Testing a trial state with one node for a quartic single well

(a) A particle on the line has H = −d²/dx² + V with V = x⁴/2 + x³/2 (ħ²/2m = 1). E₀ < E₁ < … are its levels. The state ψ = (1/5 + x)φ with φ = e^(−(x + 1/2)²/2) has as many nodes as the eigenfunction of E₁, and mean energy C. Prove or refute the claim E₁ ≤ C.
(b) As in (a), with V = x⁴ + x³/2, ψ = xφ and φ = e^(−3x²/4).

Bounds are rounded outwards (lower ones down, upper ones up), and C is rounded towards E₁. Gaps and percentages come from the rounded numbers as printed.

(a) The variational principle covers the trial state only if it is orthogonal to the exact lowest state. Here ψ′/φ = −x² − 7x/10 + 9/10. Averaging over the normalized φ², x is Gaussian with mean −1/2 and variance 1/2, so ⟨x⟩ = −1/2, ⟨x²⟩ = 3/4, ⟨x³⟩ = −7/8, ⟨x⁴⟩ = 25/16, ⟨x⁵⟩ = −81/32 and ⟨x⁶⟩ = 331/64. Then
  norm = ⟨x² + 2x/5 + 1/25⟩ = 3/4 − 1/5 + 1/25 = 59/100
  kinetic = ⟨x⁴ + 7x³/5 − 131x²/100 − 63x/50 + 81/100⟩ = 25/16 − 49/40 − 393/400 + 63/100 + 81/100 = 159/200
  potential = ⟨x⁶/2 + 7x⁵/10 + 11x⁴/50 + x³/50⟩ = 331/128 − 567/320 + 11/32 − 7/400 = 3649/3200
so C = (159/200 + 3649/3200)/(59/100) = 6193/1888 > 3.28.

The harmonic potential V₀ = x² + 7x/12 has levels eₙ = (2n + 1) − 49/576. Since
  V − V₀ + 11/16 = x⁴/2 + x³/2 − x² − 7x/12 + 11/16 = (1/2)(x² + x/2 − 7/6)² + x²/24 + 1/144 ≥ 0
min–max gives E₁ ≥ 1679/576 − 11/16 = 1283/576.

A second Ritz value is always an upper bound. Take φ = e^(−2(x + 1/3)²/3) and the orthogonal χ = (x + 1/3)φ. Matrix elements are taken as (g, Hh) = ∫(g′h′ + Vgh). Averaging over the normalized φ², x is Gaussian with mean −1/3 and variance 3/8, so ⟨x⟩ = −1/3, ⟨x²⟩ = 35/72, ⟨x³⟩ = −89/216, ⟨x⁴⟩ = 3547/5184, ⟨x⁵⟩ = −13159/15552 and ⟨x⁶⟩ = 584117/373248. Then
  (φ, Hφ) = ⟨x⁴/2 + x³/2 + 16x²/9 + 32x/27 + 16/81⟩ = 3547/10368 − 89/432 + 70/81 − 32/81 + 16/81 = 8323/10368
  (φ, Hχ) = ⟨x⁵/2 + 2x⁴/3 + 35x³/18 + 16x²/9 − 20x/27 − 92/243⟩ = −13159/31104 + 3547/7776 − 3115/3888 + 70/81 + 20/81 − 92/243 = −41/1152
  (χ, Hχ) = ⟨x⁶/2 + 5x⁵/6 + 13x⁴/6 + 131x³/54 − 40x²/27 − 368x/243 + 529/729⟩ = 584117/746496 − 65795/93312 + 46111/31104 − 11659/11664 − 175/243 + 368/729 + 529/729 = 29599/27648
  ‖χ‖² = ⟨x² + 2x/3 + 1/9⟩ = 35/72 − 2/9 + 1/9 = 3/8
The Ritz values solve (E − 8323/10368)(E − 29599/10368) = 1681/497664, so E₀ ≤ 18961/10368 − √((197/192)² + 1681/497664) < 0.81 and E₁ ≤ 18961/10368 + √((197/192)² + 1681/497664) < 2.86. That is less than C, so the claim is true here.

So 2.22 ≤ E₁ ≤ 2.86, a gap of 31% of the spacing E₁ − E₀ (2.05). Numerically (uncertified) E₁ ≈ 2.793. On the same scale the lower bound misses it by 28%, and the upper by 3.3%.

(b) Here ψ′/φ = 1 − 3x²/2. Averaging over the normalized φ², x is Gaussian with mean 0 and variance 1/3, so ⟨x²⟩ = 1/3, ⟨x⁴⟩ = 1/3, ⟨x⁵⟩ = 0 and ⟨x⁶⟩ = 5/9. Then
  norm = ⟨x²⟩ = 1/3
  kinetic = ⟨9x⁴/4 − 3x² + 1⟩ = 3/4 − 1 + 1 = 3/4
  potential = ⟨x⁶ + x⁵/2⟩ = 5/9
so C = (3/4 + 5/9)/(1/3) = 47/12 > 3.91.

The harmonic potential V₀ = 9x²/4 + 9x/16 has levels eₙ = (3/2)(2n + 1) − 9/256. Since
  V − V₀ + 11/8 = x⁴ + x³/2 − 9x²/4 − 9x/16 + 11/8 = (x² + x/4 − 7/6)² + (1/48)(x + 1/2)² + 5/576 ≥ 0
min–max gives E₁ ≥ 1143/256 − 11/8 = 791/256.

Take φ = e^(−5(x + 1/6)²/6) and the orthogonal χ = (x + 1/6)φ. Averaging over the normalized φ², x is Gaussian with mean −1/6 and variance 3/10, so ⟨x⟩ = −1/6, ⟨x²⟩ = 59/180, ⟨x³⟩ = −167/1080, ⟨x⁴⟩ = 10393/32400, ⟨x⁵⟩ = −9293/38880 and ⟨x⁶⟩ = 607687/1166400. Then
  (φ, Hφ) = ⟨x⁴ + x³/2 + 25x²/9 + 25x/27 + 25/324⟩ = 10393/32400 − 167/2160 + 295/324 − 25/162 + 25/324 = 4361/4050
  (φ, Hχ) = ⟨x⁵ + 2x⁴/3 + 103x³/36 + 25x²/18 − 155x/108 − 515/1944⟩ = −9293/38880 + 10393/48600 − 17201/38880 + 295/648 + 155/648 − 515/1944 = −137/3600
  (χ, Hχ) = ⟨x⁶ + 5x⁵/6 + 107x⁴/36 + 403x³/216 − 155x²/54 − 515x/486 + 10609/11664⟩ = 607687/1166400 − 9293/46656 + 1112051/1166400 − 67301/233280 − 1829/1944 + 515/2916 + 10609/11664 = 6113/5400
  ‖χ‖² = ⟨x² + x/3 + 1/36⟩ = 59/180 − 1/18 + 1/36 = 3/10
The Ritz values solve (E − 4361/4050)(E − 6113/1620) = 18769/3888000, so E₀ ≤ 39287/16200 − √((809/600)² + 18769/3888000) < 1.08 and E₁ ≤ 39287/16200 + √((809/600)² + 18769/3888000) < 3.78. That is less than C, so the claim is true here.

So 3.08 ≤ E₁ ≤ 3.78, a gap of 26% of the spacing E₁ − E₀ (2.69). Numerically (uncertified) E₁ ≈ 3.714. On the same scale the lower bound misses it by 24%, and the upper by 2.5%.